An electron in a hard sphere with a trigonal field and a magnetic field

In atomic units and without spin, H = ½(p + A)² + 30(x³ − 3xy²), with A = 2(−y, x, 0), in the continuum ball r < 1, with ψ = 0 at its wall. Enclose E, the lowest level with L_z ≡ 1 mod 3 and odd parity in z. Levels are counted within that sector.

Bounds are rounded outwards (lower ones and floors down, upper ones up). Gaps come from the printed numbers.

Split off U = 30(x³ − 3xy²) + 2(x² + y²), which is at least −30 in the ball. The rest, including 2L_z, separates, and local energies bound its first levels:
level | orbital (m) | at least | with U = −30
1 | 3d (1) | 18.60 | −11.40
2 | 4f (−2) | 20.41 | −9.59
3 | 5g (1) | 35.47 | 5.47
4 | 6h (−2) | 39.76 | 9.76
5 | 4d (1) | 43.35 | 13.35
6 | 7i (−5) | 45.25 | 15.25
7 | 5f (−2) | 50.25 | 20.25
8 | 6h (4) | 51.76 | 21.76
9 | 7i (1) | 57.25 | 27.25

Try f = r²(1 − r)Y(2, 1), where Y(ℓ, m) are normalized spherical harmonics with Condon–Shortley signs.
  (x³ − 3xy²)Y(2, 1) = r³[−(2√7/21)Y(3, −2) − (4√231/231)Y(5, 4) + (2√77/231)Y(5, −2)], and ⟨r³⟩ = 21/55.
  (x² + y²)Y(2, 1) = r²[(4/7)Y(2, 1) − (2√6/21)Y(4, 1)], and ⟨r²⟩ = 28/55.
With ⟨½p²⟩ = 18, E ≤ 18 + 2 + 32/55 ≤ 20.59, and the variance is 155.8. Temple's bound E ≥ ⟨H⟩ − variance/(ρ − ⟨H⟩) needs a floor ρ under level 2 but above ⟨H⟩, and −9.59 is too low.

To raise it, replace U by sU − 30(1 − s), so that every level rises with s. A floor ρ for one level then stays valid at larger s. There, each negative root of (H − ρ)v = μ(H − ρ)²v in a basis gives a floor ρ + 1/μ for one of the levels below (Lehmann). With 225 polynomials, and each s chosen beforehand from their Ritz values:
s | floor used | new floors, from level 1 | seconds, given the matrices
0.15 | 27.25 for level 9 | −6.90, −4.94, 10.01, 14.35, 17.90, 19.89, 24.87, 26.39 | 0.02
0.3 | 24.87 for level 7 | −2.54, −0.21, 14.45, 18.91, 22.39, 24.51 | 0.01
0.35 | 24.51 for level 6 | −1.11, 1.38, 15.91, 20.43, 23.88 | 0.01
0.45 | 23.88 for level 5 | 1.73, 4.56, 18.81, 23.46 | 0.01
0.6 | 23.46 for level 4 | 5.94, 9.35, 23.10 | 0.01
1 | 23.10 for level 3 | 16.93, 22.06 | 0.01
With ρ = 22.06 as the floor for level 2, the single function f gives E ≥ 20.582 − 155.8/1.478 ≥ −85. Four orthogonal functions, each normalized, do better:
function | row of H | row of H² | coefficient
r²(1 − r)Y(2, 1) | 20.582, 6.724, −3.112, −0.925 | 579.39, 871.57, −169.36, −152.68 | 10
r²(1 − r)(r − 7/10)Y(2, 1) | 6.724, 50.706, −1.930, −2.679 | 871.57, 4275.34, −223.28, −437.05 | −2
r³(1 − r)Y(3, −2) | −3.112, −1.930, 24.269, 11.678 | −169.36, −223.28, 1010.70, 2037.68 | 4
r³(1 − r)(r − 3/4)Y(3, −2) | −0.925, −2.679, 11.678, 63.833 | −152.68, −437.05, 2037.68, 8208.88 | −1
That mixture has ⟨H⟩ ≈ 2140.481/121 ≈ 17.690, ⟨H²⟩ ≈ 39585.28/121 ≈ 327.15 and variance 14.2, so 14.4 ≤ E ≤ 17.7.

Lehmann's lower bound is Temple's for the best mixture. Here it and Ritz's upper bound use polynomials in r, x, y and z that vanish at the wall, and Δ ≈ 5.12 is the distance to level 2.
degree | functions | Lehmann from 22.06 | Ritz | gap/Δ | seconds, given the matrices
3 | 1 | −85 | 21 | 21 | 0.003
4 | 3 | 13.6 | 18.1 | 0.88 | 0.003
5 | 6 | 14.8 | 17.4 | 0.51 | 0.003
6 | 11 | 15.7 | 17.2 | 0.29 | 0.003
7 | 18 | 16.85 | 17.01 | 0.031 | 0.004
9 | 39 | 16.906 | 16.942 | 0.0070 | 0.004
11 | 72 | 16.93640 | 16.93737 | 1.9e-4 | 0.006
13 | 120 | 16.93704 | 16.93730 | 5.1e-5 | 0.01
16 | 225 | 16.9372877 | 16.9372898 | 4.1e-7 | 0.02
The first floor, −9.59, is below E itself.

The best function has ⟨x³ − 3xy²⟩ ≈ −0.116 (f has 0) and ⟨x² + y²⟩ ≈ 0.308 (f has 0.291), and its largest weights are 0.6278 on Y(2, 1), 0.3538 on Y(3, −2), 0.0066 on Y(6, −5), 0.0050 on Y(5, 4) and 0.0047 on Y(4, 1) (uncertified).

Scaling the applied fields:
factor | steps in s | level 2's floor before | after | lower | upper
0.1 | 1 | 21.01 | 24.02 | 16.8018 | 16.8019
0.3 | 1 | 14.21 | 23.28 | 17.1330 | 17.1331
0.7 | 4 | 0.61 | 22.22 | 17.3746 | 17.3747
1 | 6 | −9.59 | 22.06 | 16.9372 | 16.9373
1.3 | 9 | −19.79 | 20.34 | 15.9810 | 15.9811